Ground state of 6 logarithmic charges on the half-line x > −1 beside 2 fixed charges

6 classical unit charges move on the half-line x > −1, with the pair energy −ln|x − x′|. Each also has the energy U(x) = x − (1/2) ln|x + 1| − (3/2) ln|x|, from a uniform field, a charge 1/2 fixed at −1 and a charge 3/2 fixed at 0. Find the lowest energy E₀, and how many charges lie on each side of 0.

Bounds, including the cost of any other n, are rounded outwards (lower ones down, upper ones up). Gaps come from the printed bounds.

With the order fixed, and the number n of charges left of 0, every term is convex, so the energy lies above its tangent plane and a stationary point is that sector's minimum. Following Stieltjes, let y = Π(x − x_i). The force on x_i from the other mobile charges is y″/(2y′), and must equal U′ = 1 − (1/2)/(x + 1) − (3/2)/x. So (x² + x)y″ + (−2x² + 2x + 3)y′ vanishes at all 6 zeros of y, and is a multiple of y. The leading power fixes the factor as −12x + λ, with λ still free.

Moving −12xy to the left leaves a tridiagonal eigenvalue problem for λ:
1 ↦ 12x
x ↦ 10x² + 2x + 3
x² ↦ 8x³ + 6x² + 8x
x³ ↦ 6x⁴ + 12x³ + 15x²
x⁴ ↦ 4x⁵ + 20x⁴ + 24x³
x⁵ ↦ 2x⁶ + 30x⁵ + 35x⁴
x⁶ ↦ 42x⁶ + 48x⁵
The leading minors of λ minus this matrix, by the three-term recursion, are
λ
λ² − 2λ − 36
λ³ − 8λ² − 104λ + 216
λ⁴ − 20λ³ − 128λ² + 1704λ + 1728
λ⁵ − 40λ⁴ + 128λ³ + 5416λ² − 17376λ − 65664
λ⁶ − 70λ⁵ + 1188λ⁴ + 4376λ³ − 161936λ² + 217056λ + 1728000
λ⁷ − 112λ⁶ + 4032λ⁵ − 41680λ⁴ − 358016λ³ + 6498432λ² − 5720256λ − 66272256

The last has 7 real roots. Each gives a y with a different n, as isolating its zeros in interval arithmetic shows, so every sector is covered. Σx and E use the unrounded zeros.
λ | Σx | zeros | n | E, at least
−10.261 | 26.131 | 0.535, 1.41, 2.682, 4.43, 6.813, 10.26 | 0 | −7.1069
−2.683 | 22.341 | −0.876, 0.935, 2.207, 3.954, 6.338, 9.785 | 1 | −10.3743
4.657 | 18.671 | −0.925, −0.607, 1.649, 3.433, 5.833, 9.289 | 2 | −10.444441
12.992 | 14.504 | −0.948, −0.732, −0.387, 2.715, 5.184, 8.671 | 3 | −7.4995
23.076 | 9.462 | −0.962, −0.804, −0.549, −0.253, 4.215, 7.815 | 4 | −1.2349
35.104 | 3.448 | −0.971, −0.851, −0.654, −0.411, −0.176, 6.511 | 5 | 8.8116
49.115 | −3.557 | −0.977, −0.883, −0.726, −0.527, −0.315, −0.129 | 6 | 23.1779
Each sector attains its E, so −10.444441 ≤ E₀ ≤ −10.444440, with n = 2. Any other n costs at least 0.070 more. For n = 2, y ≈ x⁶ − 18.67x⁵ + 106.3x⁴ − 162.9x³ − 169.4x² + 267.1x + 172.1.

Cluster bounds, for comparison. Averaging over all subsets of m charges, E is 30/(m(m − 1)) times the mean energy of a subset in the weaker field tU, with t = (m − 1)/5. The same equation gives a subset's minimum. The last column is the gap per pair, relative to the unit coupling.
m | t | best positions | minimum | factor | lower bound | gap
2 | 1/5 | −0.855, 6.337 | −1.38969 | 15 | −20.846 | 69%
3 | 2/5 | −0.867, 2.536, 7.882 | −3.24694 | 5 | −16.235 | 39%
4 | 3/5 | −0.872, 1.563, 4.302, 8.766 | −5.41742 | 5/2 | −13.544 | 21%
5 | 4/5 | −0.874, 1.153, 2.916, 5.483, 9.356 | −7.80856 | 3/2 | −11.713 | 8.5%